A trapped electron with 12 nuclei, in a field

An electron spin 1/2 has H = 300 Sᶻ + Σ A S·I (model values, MHz) with 6 × ²³Na (I = 3/2, A = 60) and 6 × ³⁵Cl (I = 3/2, A = 5). Bound the lowest energy E at M = Sᶻ + Σ Iᶻ = −25/2, −1/2 and 19/2.

Bounds are rounded outwards (lower ones down, upper ones up), and the pieces' minima and the coefficients in Hψ/ψ are rounded down. Gains and percentages come from the printed bounds.

A star of bonds has no sign problem, so by Perron–Frobenius each group's total spin K is maximal in the lowest state, K = (9, 9). Give each a piece A S·K + βSᶻ − μm, with m = Sᶻ + Kᶻ. These sum to H − μM if Σβ = 300 + μ, and then E ≥ μM + the sum of their minima. Their lower Breit–Rabi levels are −A/4 − μm − ½√(A²(K+½)² + 2Aβm + β²), or AK/2 ± β/2 − μm in the stretched states m = ±(K+½). With μ = 0, β = (278, 22) gives E ≥ −429.049 − 35.200 = −464.249 at every M.

Barta's bound is E ≥ min Hψ/ψ for any ψ > 0, with the off-diagonal elements made negative. View a group as 2K qubits with n up, and take ψ = Π zⁿ. To the diagonal energy, flip-flops add −Σ|A|z(2K − n)/2 with the electron up, and −Σ|A|n/(2z) with it down.

M = −25/2. The basis state Sᶻ = 1/2, Kᶻ = (−9, −4) gives E ≤ (300 − 60×9 − 5×4)/2 = −130. With μ = −14 the minima are:
  A = 60, β = 245, at m = −7/2: −15 − 49 − ½√(570² − 102900 + 245²) ≥ −329.531
  A = 5, β = 41, at m = −19/2 (stretched): 22.5 − 20.5 − 133 ≥ −131.000
So E ≥ −329.531 − 131.000 + 175 = −285.531. With z = (0.497, 0.0285), Hψ/ψ is at least:
  electron up, Σn = 5: −412.163 + 44.91n₁ + 2.571n₂, least at (0, 5): −399.308
  electron down, Σn = 6: 142.5 − 90.363n₁ − 90.22n₂, least at (6, 0): −399.678
So E ≥ −399.678 by Barta. Diagonalizing 13 states certifies [−282.637, −282.636], with ⟨Kᶻ⟩ ≈ (−3.57, −8.89).

M = −1/2. The basis state Sᶻ = −1/2, Kᶻ = (9, −9) gives E ≤ −(300 + 60×9 − 5×9)/2 = −397.5. With μ = −9 the minima are:
  A = 60, β = 238, at m = 17/2: −15 + 76.5 − ½√(570² + 242760 + 238²) ≥ −333.565
  A = 5, β = 53, at m = −17/2: −1.25 − 76.5 − ½√(47.5² − 4505 + 53²) ≥ −89.585
So E ≥ −333.565 − 89.585 + 4.5 = −418.65. With z = (1.3, 0.05), Hψ/ψ is at least:
  electron up, Σn = 17: −846.75 + 69n₁ + 2.625n₂, least at (0, 17): −802.125
  electron down, Σn = 18: 142.5 − 53.077n₁ − 52.5n₂, least at (18, 0): −812.886
So E ≥ −812.886 by Barta. Diagonalizing 37 states certifies [−418.514, −418.513], with ⟨Kᶻ⟩ ≈ (8.91, −8.94).

M = 19/2. The basis state Sᶻ = −1/2, Kᶻ = (9, 1) gives E ≤ −(300 + 60×9 + 5×1)/2 = −422.5. With μ = −2.3 the minima are:
  A = 60, β = 172.7, at m = 17/2: −15 + 19.55 − ½√(570² + 176154 + 172.7²) ≥ −359.758
  A = 5, β = 125, at m = 1/2: −1.25 + 1.15 − ½√(47.5² + 625 + 125²) ≥ −68.119
So E ≥ −359.758 − 68.119 − 21.85 = −449.727. With z = (2.9, 46), Hψ/ψ is at least:
  electron up, Σn = 27: −3778.5 + 117n₁ + 117.5n₂, least at (18, 9): −615
  electron down, Σn = 28: 142.5 − 40.345n₁ − 2.555n₂, least at (18, 10): −609.26
So E ≥ −615 by Barta. Diagonalizing 19 states certifies [−443.92, −443.91], with ⟨Kᶻ⟩ ≈ (8.82, 1.15).

Each bound's distance from the upper end of E's enclosure, relative to that end's gain below the basis state. The last two bounds optimize a log ψ that is quadratic in the n's:
M | gain | pieces | Barta | quadratic, lower | quadratic, upper
−25/2 | 152.636 | 1.9% | 77% | −282.97 (0.22%) | −282.636 (<0.01%)
−1/2 | 21.013 | 0.65% | 1877% | −437.68 (91%) | −418.503 (0.048%)
19/2 | 21.41 | 27% | 799% | −461.53 (82%) | −443.79 (0.56%)